A particle in a wavy disc with the harmonics 2, 5 and 6

A hard wall follows (ρ cos t, ρ sin t), with ρ = 1 − 0.1 cos 2t + 0.05 cos 5t − 0.02 cos 6t. Bound the lowest eigenvalue λ of the continuum −∇² inside.

Bounds, including those on the sums u and v, are rounded outwards (lower ones down, upper ones up). Percentages come from the printed bounds.

The area is 1.00645π, so Faber–Krahn gives λ ≥ 5.746. In polar coordinates, these two sums solve −∇²ψ = k²ψ exactly, for k = 2.41 and 2.47:

u = J₀(2.41r) − 0.27 J₂(2.41r) cos 2θ + 0.07 J₃(2.41r) cos 3θ − 0.16 J₄(2.41r) cos 4θ + 3.9 J₅(2.41r) cos 5θ − 6.2 J₆(2.41r) cos 6θ + 25 J₇(2.41r) cos 7θ
v = J₀(2.47r) + 0.04 J₁(2.47r) cos θ − 0.32 J₂(2.47r) cos 2θ + 0.11 J₃(2.47r) cos 3θ − 0.25 J₄(2.47r) cos 4θ + 3.6 J₅(2.47r) cos 5θ − 5.2 J₆(2.47r) cos 6θ + 21 J₇(2.47r) cos 7θ

Along the part of the wall that symmetry doesn't repeat, with each term rounded to three decimals and left out if that gives zero:

t | r | u on the wall | v on the wall
0° | 0.930 | 0.088 − 0.109 + 0.012 − 0.008 + 0.046 − 0.014 + 0.009 = 0.024 | 0.057 + 0.022 − 0.132 + 0.020 − 0.014 + 0.048 − 0.014 + 0.009 = −0.004
15° | 0.926 | 0.092 − 0.094 + 0.008 − 0.004 + 0.012 − 0.002 = 0.012 | 0.062 + 0.021 − 0.114 + 0.014 − 0.007 + 0.012 − 0.002 = −0.014
30° | 0.927 | 0.092 − 0.054 + 0.004 − 0.040 + 0.014 − 0.008 = 0.008 | 0.062 + 0.019 − 0.066 + 0.007 − 0.041 + 0.013 − 0.008 = −0.014
45° | 0.965 | 0.042 − 0.009 + 0.009 − 0.039 + 0.008 = 0.011 | 0.012 + 0.015 − 0.015 + 0.016 − 0.040 + 0.008 = −0.004
60° | 1.055 | −0.069 + 0.061 − 0.016 + 0.006 + 0.041 − 0.029 + 0.011 = 0.005 | −0.100 + 0.009 + 0.074 − 0.026 + 0.011 + 0.042 − 0.028 + 0.011 = −0.007
75° | 1.135 | −0.158 + 0.111 − 0.013 − 0.008 + 0.109 − 0.034 = 0.007 | −0.186 + 0.004 + 0.132 − 0.021 − 0.013 + 0.112 − 0.033 = −0.005
90° | 1.120 | −0.142 + 0.127 − 0.015 + 0.040 = 0.010 | −0.171 + 0.152 − 0.026 + 0.038 = −0.007
105° | 1.038 | −0.050 + 0.104 + 0.011 − 0.006 − 0.074 + 0.019 = 0.004 | −0.080 − 0.005 + 0.126 + 0.018 − 0.010 − 0.076 + 0.019 = −0.008
120° | 1.005 | −0.009 + 0.059 + 0.014 + 0.005 − 0.033 − 0.022 − 0.008 = 0.006 | −0.040 − 0.010 + 0.071 + 0.023 + 0.009 − 0.034 − 0.021 − 0.008 = −0.010
135° | 1.035 | −0.046 + 0.011 + 0.012 + 0.053 − 0.014 = 0.016 | −0.076 − 0.014 + 0.018 + 0.020 + 0.055 − 0.013 = −0.010
150° | 1.013 | −0.019 − 0.059 + 0.005 + 0.059 + 0.023 + 0.014 = 0.023 | −0.050 − 0.017 − 0.071 + 0.009 + 0.061 + 0.022 + 0.014 = −0.032
165° | 0.900 | 0.127 − 0.091 − 0.008 − 0.004 − 0.010 + 0.002 = 0.016 | 0.097 − 0.021 − 0.111 − 0.013 − 0.006 − 0.011 + 0.002 = −0.063
180° | 0.830 | 0.224 − 0.095 − 0.009 − 0.005 − 0.027 − 0.007 − 0.004 = 0.077 | 0.195 − 0.023 − 0.116 − 0.015 − 0.009 − 0.028 − 0.007 − 0.004 = −0.007

A fine grid with a bound on the second derivative proves u ≥ 0.0031 and v ≤ −0.0037 on the whole wall. As v(0) = 1, a nodal domain of v lies inside, so λ ≤ 2.47² = 6.1009. If u were negative somewhere inside, that nodal domain would have the level 2.41², and so by Faber–Krahn an area of at least 0.9957π. For r ≤ 0.15, |Jₘ(x)| ≤ (x/2)ᵐ/m! gives u ≥ J₀(0.3615) − 0.005 > 0. The remaining area 0.98395π is too small. So u is positive, and by Barta λ ≥ 2.41² = 5.8081. Linear programs for the coefficients, which must leave a margin for the gaps in the grid, give:

highest order | lower | upper | gap/upper | time
0 | 4.43 | 8.40 | 47% | 0.3 s
1 | 4.54 | 7.47 | 39% | 0.5 s
2 | 5.30 | 6.53 | 19% | 0.5 s
4 | 5.31 | 6.51 | 18% | 0.5 s
7 | 5.84 | 6.05 | 3.5% | 0.7 s
11 | 5.88 | 6.02 | 2.3% | 0.9 s
17 | 5.930 | 5.973 | 0.72% | 1.4 s

The best lower bound, 5.930, beats Faber–Krahn by 3.2%.